Sums of squares for a spin-½ chain of period two with YXY, XX and Z terms

Each cell n ∈ ℤ has two spins ½, with Pauli matrices (Xₙ, Yₙ, Zₙ) and (X′ₙ, Y′ₙ, Z′ₙ), and

H = Σₙ [−YₙX′ₙYₙ₊₁ + XₙX′ₙ − 2 Zₙ].

Bound the ground-state energy per cell, e, by writing H as a constant plus squares.

Bounds are rounded outwards (lower ones down, upper ones up). Gaps come from the printed numbers.

Term by term, e ≥ −4. Anticommuting terms do better: (−Y₁X′₁Y₂ + X₁X′₁ − 2Z₁)² = 6, so e ≥ −√6 ≥ −2.450.

A square A†A has a nonnegative mean, and a Pauli string's lies in [−1, 1]. Write ≃ for equality once summed over translates.
A = 8 − 7Z₂ + 3X₂X′₂ − 2Y₁X′₁Y₂ − 2Y₂X′₂Y₃ has A†A = 130 − 112Z₂ + 48X₂X′₂ − 32Y₁X′₁Y₂ − 32Y₂X′₂Y₃ + 8Y₁X′₁X′₂Y₃ ≃ 130 − 112Z₁ + 48X₁X′₁ − 64Y₁X′₁Y₂ + 8Y₁X′₁X′₂Y₃.
B = 1 − 11iY₂ + 4iY₁X′₁ + 12iZ₁Y₂ − 7Y₁X′₁Y₂ + 3Y₂X′₂Y₃ has B†B = 340 − 264Z₁ + 168X₁X′₁ − 102Y₁X′₁Y₂ + 6Y₂X′₂Y₃ − 42Y₁X′₁X′₂Y₃ ≃ 340 − 264Z₁ + 168X₁X′₁ − 96Y₁X′₁Y₂ − 42Y₁X′₁X′₂Y₃.
The summand of H is then ≃ 0.0122 A†A + 0.00231 B†B − 2.3714 − 0.02376 Z₁ + 0.02632 X₁X′₁ + 0.00256 Y₁X′₁Y₂ − 0.00058 Y₁X′₁X′₂Y₃, so e ≥ −2.3714 − 0.02376 − 0.02632 − 0.00256 − 0.00058 = −2.42462.

Matrix-product states of bond dimension χ give e ≤ −2.3493 (χ = 2 to 32). From its unrounded means, the best has ⟨A†A⟩ = 0.613 and ⟨B†B⟩ = 19.6. With their weights these contribute 0.0075 + 0.0453 = 0.0528 to its excess of about 0.0753 over −2.42462, and the leftover strings the rest. The best product state found has −2.2361, which puts the correlation energy at about 0.1132. Gaps to −2.3493 below are fractions of that.

A semidefinite program finds the best squares built from all strings, of limited length, in a window of sites (ordered 1, 1′, 2, …), with leftover terms of H bounded by their size:

most factors | most sites spanned | window | strings | e ≥ | gap | time
1 | 1 | 4 | 13 | −3.237 | 784% | 0.02 s
1 | 1 | 12 | 37 | −3.237 | 784% | 0.02 s
2 | 2 | 4 | 40 | −2.450 | 89% | 0.03 s
2 | 2 | 10 | 112 | −2.376 | 24% | 0.06 s
2 | 3 | 6 | 100 | −2.373 | 21% | 0.08 s
3 | 3 | 4 | 112 | −2.450 | 89% | 0.05 s
3 | 3 | 6 | 208 | −2.373 | 21% | 0.2 s
2 | 3 | 10 | 184 | −2.369 | 17% | 0.3 s
3 | 3 | 8 | 304 | −2.3562 | 6.1% | 0.6 s
3 | 3 | 12 | 496 | −2.3550 | 5.0% | 3 s
3 | 4 | 6 | 397 | −2.373 | 21% | 0.7 s
4 | 4 | 6 | 640 | −2.373 | 21% | 1 s

So −2.3550 ≤ e ≤ −2.3493. The lower bound comes from the row (3, 3, 12), by a separate certificate that is not printed. The row (3, 3, 8) falls from −2.3562 to −2.3581 when the squares may not use YₙX′ₙXₙ₊₁ anywhere, −2.3574 without YₙX′ₙYₙ₊₁, −2.3572 without Zₙ, −2.3572 without XₙX′ₙ, −2.3570 without YₙX′ₙ, −2.3566 without Xₙ, −2.3565 without Yₙ and −2.3565 without the identity. Other strings, which it uses no more than these, were not tested.

uncertified mean | best row's optimum | trial state
YₙX′ₙYₙ₊₁ | 0.249 | 0.230
XₙX′ₙ | −0.423 | −0.424
Zₙ | 0.841 | 0.848
YₙX′ₙX′ₙ₊₁Yₙ₊₂ | 0.143 | 0.078